Delsarte–Yudin bounds for 36 pure states on ℂP⁴ with the Coulomb repulsion 1/r

N = 36 pure states of a system with 5 levels act as classical particles. Unit vectors x and y have the distance r = √(1 − |⟨x,y⟩|²). The energy E sums 1/r over all 630 pairs, and E₀ is its minimum.

Bounds are rounded outwards (lower ones down, upper ones up). Gaps come from the printed bounds.

With t = |⟨x,y⟩|², a pair has f(t) = 1/(1 − t)^(1/2). The zonal polynomials of ℂP⁴ are P₁ = (5t − 1)/4, P₂ = (21t² − 12t + 1)/10, P₃ = (84t³ − 84t² + 21t − 1)/20, P₄ = (330t⁴ − 480t³ + 216t² − 32t + 1)/35, … By the addition theorem, each structure factor S_k = 1 + (1/18) Σ_pairs P_k(t) is a sum of squares. For h = Σ c_k P_k,
E = 648 c₀ − 18 h(1) + Σ_pairs (f − h) + 18 Σ_(k≥1) c_k S_k,
so E₀ ≥ 648 c₀ − 18 h(1) if h ≤ f and c₁, c₂, … ≥ 0.

Where should h touch f? The uniform moments are ⟨t^j⟩ = 1/5, 1/15, 1/35, … If S₁ to S_m vanished, a particle's 35 partners would have Σ t^j = 36⟨t^j⟩ − 1 = 31/5, 7/5, 1/35, … up to j = m. Rule m, the Gauss or Radau quadrature for these sums, puts w partners at each root t of a polynomial. As f's derivatives are nonnegative, its Hermite interpolant there is an h ≤ f. Each has c_k ≥ 0, and proves E₀ ≥ 18 Σ w f. The last column is the rule's own 1 + Σ w P_(m+1)(t), which no real configuration can make negative. All entries are calculated from the unrounded t and w.
m | polynomial | t (w) | f(t) | lower bound | S_(m+1)
1 | 175t − 31 | 0.177 (35) | 1.102 | 694.50 | −0.63
2 | t(31t − 7) | 0 (7.54), 7/31 (27.46) | 1.000, 1.137 | 697.469 | 1.2
At m = 3, 77t² + 56t − 13 has a root outside (0, 1). Rule 2 has S₄ = 1.3, S₅ = 0.64, S₆ = 1.2, S₇ = 0.95, S₈ = 0.98, and nothing negative up to k = 14, so by duality those degrees add nothing.

For an explicit h of degree 2, round the nodes to 0, 0.23, 0.23 (doubled where h is tangent). Calculated unrounded and shown to 6 decimals, f's divided differences are
order 0: 1, 1.139606, 1.139606
order 1: 0.606982, 0.740004
order 2: 0.578357
h = 1 + 0.606982t + 0.578357t(t − 0.23)
= 1 + 0.473959t + 0.578357t²
= 1.133349 + 0.643559 P₁ + 0.275408 P₂.
Here f − h = t(t − 0.23)² f⁽³⁾(ξ)/6 ≥ 0, h(1) = 2.05232 and E₀ ≥ 697.46.

The best of 1000 numerical descents has, numerically, 4 kinds of site (20 + 10 + 5 + 1), with t from 0.001 to 0.303. Its verified energy gives 697.469 ≤ E₀ ≤ 697.634. Random positions average 720.00, so the correlation energy (the amount that the upper bound saves) is 22.37. Relative to the correlation energy, the gap is 14% at degree 1 and 0.74% at 2.

Of the remaining gap of 0.165, Σ (f − h) supplies 89.3% (all shares are uncertified, and from unrounded values). Here the trial's pairs are assigned to the relaxed optimum's nearest shell in t:
r | partners, relaxed | partners, trial | share of gap
0.880 | 27.5 | 27.22 | 63.7%
1.000 | 7.54 | 7.78 | 25.6%
The S_k supply 10.7%. Forbidding P_k at degree 2 adds the last column to the relative gap. A 0 means zero within the solvers' tolerance.
k | c_k | relaxed S_k | trial S_k | share of gap | loss
1 | 0.642 | 0 | 1.3×10⁻⁹ | under 0.1% | 302%
2 | 0.273 | 0 | 0.0036 | 10.7% | 13%

No slack term can exceed the gap, so a ground state has every r ≥ 0.57 (by interval bounds on the last f − h; the trial's least is 0.835) and S₁ ≤ 0.165/(18c₁) ≤ 0.015.